Three-index conditions on a few orbitals: triplet formylcarbene (HCCHO), (6e, 6o)

The model geometry, chosen for the triplet, is planar Cs, with these bond lengths in Å: C1–C2 1.42; C2–O 1.22; C1–H1 1.09; C2–H2 1.12. Angles: O–C2–C1 126°, H2–C2–C1 114°, H1–C1–C2 133°. Dihedral: O–C2–C1–H1 180°. H is the Coulomb Hamiltonian of 6 electrons in the 6 natural orbitals of a ³A″ CASSCF/cc-pVDZ solution, with 8 inner orbitals (8 a′) kept full. This finite model is defined by its integrals in double precision, and its lower bounds say nothing about the continuum.

Orbitals (Cs labels; main atomic weights):
1 (a′): σ(C1–H1); H1 1s 42%, C1 2p 33%
2 (a″): π(C2–O); O 2p 53%, C2 2p 41%
3 (a″): mixed π; C1 2p 79%, O 2p 18%
4 (a′): on C1; C1 2p 79%, C1 2s 15%
5 (a″): π*(C1–C2, C2–O); C2 2p 56%, O 2p 28%
6 (a′): σ*(C1–H1); H1 1s 54%, C1 2p 24%

The determinant Φ with occupations |221100⟩ and unpaired spins up lies at −151.6501 hartree. E is H's lowest triplet eigenvalue, in millihartree (mEh) from there, and −E will be called the correlation energy. On which orbitals must T1 and T2′ be imposed to mend the DQG lower bound?

Energy bounds are rounded outwards (lower ones down, upper ones up). The gaps and percentages that follow come from the printed numbers.

⟨H⟩ is linear in the one- and two-electron density matrices (the moments), so its minimum under conditions that every state obeys is a lower bound, here certified in interval arithmetic. The minimizing moments are called the optimum. With annihilators a, occupations n = a†a and their total N, ⟨B†B⟩ ≥ 0 for any linear combination B of monomials aa (D), a†a† (Q) or a†a (G). For aaa (T1) or a†aa (T2), the three-electron terms cancel in ⟨B†B + BB†⟩ ≥ 0. T2′ is ⟨B†B + CC†⟩ ≥ 0, where C is of type a†aa and B adds single annihilators to it. With S_z = S = 1, the sum rules are ⟨X(N↑ − 4)⟩ = ⟨X(N↓ − 2)⟩ = ⟨XS₊⟩ = 0 for X = 1 or a†a.

Full CI (99 ³A″ functions) gives a state Ψ with the leading weights |221100⟩ 0.933, |201120⟩ 0.024, |211110⟩ 0.022, |021102⟩ 0.0071, |202110⟩ 0.0059, |121101⟩ 0.0028 and occupations 1.980, 1.915, 1.004, 1.000, 0.082, 0.020. Ψ proves E ≤ −61.8447 and is numerically exact, so a lower bound's gap to that is its own slack. DQG gives E ≥ −63.180 in 0.1 s, a gap of 1.3353 mEh, or 2.2% of the correlation energy.

Restricted to k orbitals, T1 and T2′ are matrices with one row for each operator, or C(2k,3) + 2k C(2k,2) + 2k rows. The DQG optimum, with (uncertified) occupations 1.979, 1.913, 1.004, 1.000, 0.084, 0.021, violates them by over 10⁻⁵ on 1 of the 15 pairs, 16 of the 20 triples and 15 of the 15 quadruples of orbitals. An eigenvalue is the least value of a condition's mean square over B with coefficients of norm 1. Each line below adds the conditions on one of the most violated sets to DQG, or on all sets of a size at once, as separate matrices.
orbitals | rows | lowest eigenvalue | E ≥ | DQG gap closed
{1,6} | 32 | −0.00005 | −63.179 | 0.1%
{1,3,6} | 116 | −0.00087 | −63.152 | 2.1%
{1,3,5} | 116 | −0.00064 | −63.162 | 1.3%
{1,4,6} | 116 | −0.00034 | −63.141 | 2.9%
{1,3,5,6} | 288 | −0.0028 | −62.731 | 34%
{1,2,3,6} | 288 | −0.0019 | −62.870 | 23%
{1,3,4,5} | 288 | −0.0013 | −63.068 | 8.4%
{2,3,5,6} | 288 | −0.0010 | −63.087 | 7.0%
all pairs | 480 | – | −63.179 | 0.1%
all triples | 2320 | – | −63.028 | 11%
all quadruples | 4320 | – | −62.430 | 56%

Now grow the best of those quadruples, 1 [σ(C1–H1)], 3 [mixed π], 5 [π*(C1–C2, C2–O)] and 6 [σ*(C1–H1)], by adding each time the orbital that exposes the lowest eigenvalue. The DQG optimum violates T1 on the set. Take B₁ = a₆↑a₅↑a₃↓ and B₂ = a₆↑a₁↓a₁↑ (braces are anticommutators).
rounded mean of | Ψ | DQG
{B₁†, B₁} = n₃↓n₅↑n₆↑ + (1−n₃↓)(1−n₅↑)(1−n₆↑) = 1 − n₃↓ − n₅↑ − n₆↑ + n₃↓n₅↑ + n₃↓n₆↑ + n₅↑n₆↑ | 0.9382 | 0.9410
{B₂†, B₂} = n₁↑n₁↓n₆↑ + (1−n₁↑)(1−n₁↓)(1−n₆↑) | 0.0002 | 0.0000
{B₁†, B₂} = [n₆↑ + (1−n₆↑)]a†₃↓a†₅↑a₁↓a₁↑ = a†₃↓a†₅↑a₁↓a₁↑ | −0.0103 | −0.0252
In the last column B₂ has a mean square of about zero, which by Cauchy–Schwarz leaves no room for such a cross term. For B = B₁ + 24B₂, ⟨B†B + BB†⟩ = 0.9410 + 576×0.0000 − 48×0.0252 = −0.2686, against 0.5590 in Ψ.
The DQG optimum violates T2′ on the set. Take B₁ = a†₃↓a₁↓a₁↑, B₂ = a†₁↑a₆↑a₅↑ and B₃ = a†₃↓a₆↑a₁↓, with {B₁†, B₂} = 0.
rounded mean of | Ψ | DQG
{B₁†, B₁} = n₁↑n₁↓(1−n₃↓) + (1−n₁↑)(1−n₁↓)n₃↓ = n₃↓ + n₁↑n₁↓ − n₁↑n₃↓ − n₁↓n₃↓ | 0.9680 | 0.9700
{B₂†, B₂} = (1−n₁↑)n₅↑n₆↑ + n₁↑(1−n₅↑)(1−n₆↑) | 0.9388 | 0.9416
{B₃†, B₃} = n₁↓(1−n₃↓)n₆↑ + (1−n₁↓)n₃↓(1−n₆↑) | 0.0010 | 0.0007
{B₁†, B₃} = −[n₁↓(1−n₃↓) − (1−n₁↓)n₃↓]a†₁↑a₆↑ = −(n₁↓ − n₃↓)a†₁↑a₆↑ | −0.0264 | −0.0286
{B₂†, B₃} = −[n₆↑ + (1−n₆↑)]a†₃↓a†₅↑a₁↓a₁↑ = −a†₃↓a†₅↑a₁↓a₁↑ | 0.0103 | 0.0252
For B = B₁ − B₂ + 25B₃, the last column gives ⟨B†B + BB†⟩ = 0.9700 + 0.9416 + 625×0.0007 − 50×0.0286 − 50×0.0252 = −0.3409, against 0.6968 in Ψ. With 288 rows on {1,3,5,6} (0.3 s), E ≥ −62.731: 34% of the DQG gap is closed.

Adding orbital 2 or 4 would expose an eigenvalue of −0.0034 or −0.0012, so 2 [π(C2–O)] is next. The previous optimum violates T1 on the enlarged set. Take B₁ = a₆↑a₂↓a₁↓ and B₂ = a₆↓a₅↑a₁↓.
rounded mean of | Ψ | optimum
{B₁†, B₁} = n₁↓n₂↓n₆↑ + (1−n₁↓)(1−n₂↓)(1−n₆↑) = 1 − n₁↓ − n₂↓ − n₆↑ + n₁↓n₂↓ + n₁↓n₆↑ + n₂↓n₆↑ | 0.0008 | 0.0014
{B₂†, B₂} = n₁↓n₅↑n₆↓ + (1−n₁↓)(1−n₅↑)(1−n₆↓) | 0.0020 | 0.0013
{B₁†, B₂} = [n₁↓ + (1−n₁↓)]a†₂↓a†₆↑a₆↓a₅↑ = a†₂↓a†₆↑a₆↓a₅↑ | −0.0001 | −0.0020
In the last column the cross term's size exceeds the Cauchy–Schwarz limit √(0.0014×0.0013) = 0.0013. For B = B₁ + B₂, ⟨B†B + BB†⟩ = 0.0014 + 0.0013 − 2×0.0020 = −0.0013, against 0.0026 in Ψ.
The previous optimum violates T2′ on the enlarged set. Take B₁ = a†₅↑a₆↑a₁↑ and B₂ = a†₂↓a₆↓a₁↑.
rounded mean of | Ψ | optimum
{B₁†, B₁} = n₁↑(1−n₅↑)n₆↑ + (1−n₁↑)n₅↑(1−n₆↑) = n₅↑ − n₁↑n₅↑ + n₁↑n₆↑ − n₅↑n₆↑ | 0.0024 | 0.0018
{B₂†, B₂} = n₁↑(1−n₂↓)n₆↓ + (1−n₁↑)n₂↓(1−n₆↓) | 0.0013 | 0.0014
{B₁†, B₂} = −[n₁↑ + (1−n₁↑)]a†₂↓a†₆↑a₆↓a₅↑ = −a†₂↓a†₆↑a₆↓a₅↑ | 0.0001 | 0.0020
In the last column the cross term's size exceeds the Cauchy–Schwarz limit √(0.0018×0.0014) = 0.0016. For B = B₁ − B₂, ⟨B†B + BB†⟩ = 0.0018 + 0.0014 − 2×0.0020 = −0.0008, against 0.0035 in Ψ. With 580 rows on {1,2,3,5,6} (0.5 s), E ≥ −62.261: 69% of the DQG gap is closed.

Orbital 4 [on C1] comes last. The previous optimum violates T1 on the enlarged set. Take B₁ = a₆↓a₄↑a₃↓ and B₂ = a₄↓a₄↑a₃↓.
rounded mean of | Ψ | optimum
{B₁†, B₁} = n₃↓n₄↑n₆↓ + (1−n₃↓)(1−n₄↑)(1−n₆↓) = 1 − n₃↓ − n₄↑ − n₆↓ + n₃↓n₄↑ + n₃↓n₆↓ + n₄↑n₆↓ | 0.00076 | 0.00065
{B₂†, B₂} = n₃↓n₄↑n₄↓ + (1−n₃↓)(1−n₄↑)(1−n₄↓) | 0.00062 | 0.00062
{B₁†, B₂} = [n₃↓n₄↑ − (1−n₃↓)(1−n₄↑)]a†₆↓a₄↓ = −(1 − n₃↓ − n₄↑)a†₆↓a₄↓ | 0.00045 | 0.00075
In the last column the cross term's size exceeds the Cauchy–Schwarz limit √(0.00065×0.00062) = 0.00063. For B = B₁ − B₂, ⟨B†B + BB†⟩ = 0.00065 + 0.00062 − 2×0.00075 = −0.00023, against 0.00048 in Ψ.
The previous optimum violates T2′ on the enlarged set. Take B₁ = a†₃↑a₆↓a₄↑ and B₂ = a†₃↑a₄↓a₄↑.
rounded mean of | Ψ | optimum
{B₁†, B₁} = (1−n₃↑)n₄↑n₆↓ + n₃↑(1−n₄↑)(1−n₆↓) = n₃↑ − n₃↑n₄↑ − n₃↑n₆↓ + n₄↑n₆↓ | 0.00103 | 0.00095
{B₂†, B₂} = (1−n₃↑)n₄↑n₄↓ + n₃↑(1−n₄↑)(1−n₄↓) | 0.00076 | 0.00079
{B₁†, B₂} = [(1−n₃↑)n₄↑ − n₃↑(1−n₄↑)]a†₆↓a₄↓ = −(n₃↑ − n₄↑)a†₆↓a₄↓ | 0.00060 | 0.00094
In the last column the cross term's size exceeds the Cauchy–Schwarz limit √(0.00095×0.00079) = 0.00087. For B = B₁ − B₂, ⟨B†B + BB†⟩ = 0.00095 + 0.00079 − 2×0.00094 = −0.00014, against 0.00059 in Ψ. With 1,024 rows on {1,2,3,4,5,6} (2.0 s), E ≥ −61.8499: 99.6% of the DQG gap is closed, and 0.0052 mEh (0.0084% of the correlation energy) is left.

Leaving one orbital out loses part of the full gain, from DQG to T1 and T2′ on all orbitals:
orbital | occupation in Ψ | E ≥ | share of the full gain lost
1 [σ(C1–H1)] | 1.980 | −62.909 | 80%
2 [π(C2–O)] | 1.915 | −62.240 | 29%
3 [mixed π] | 1.004 | −62.843 | 75%
4 [on C1] | 1.000 | −62.261 | 31%
5 [π*(C1–C2, C2–O)] | 0.082 | −62.491 | 48%
6 [σ*(C1–H1)] | 0.020 | −62.668 | 62%

So 5 of the 6 orbitals, with 57% of the rows, bring 69% of what all 6 gain.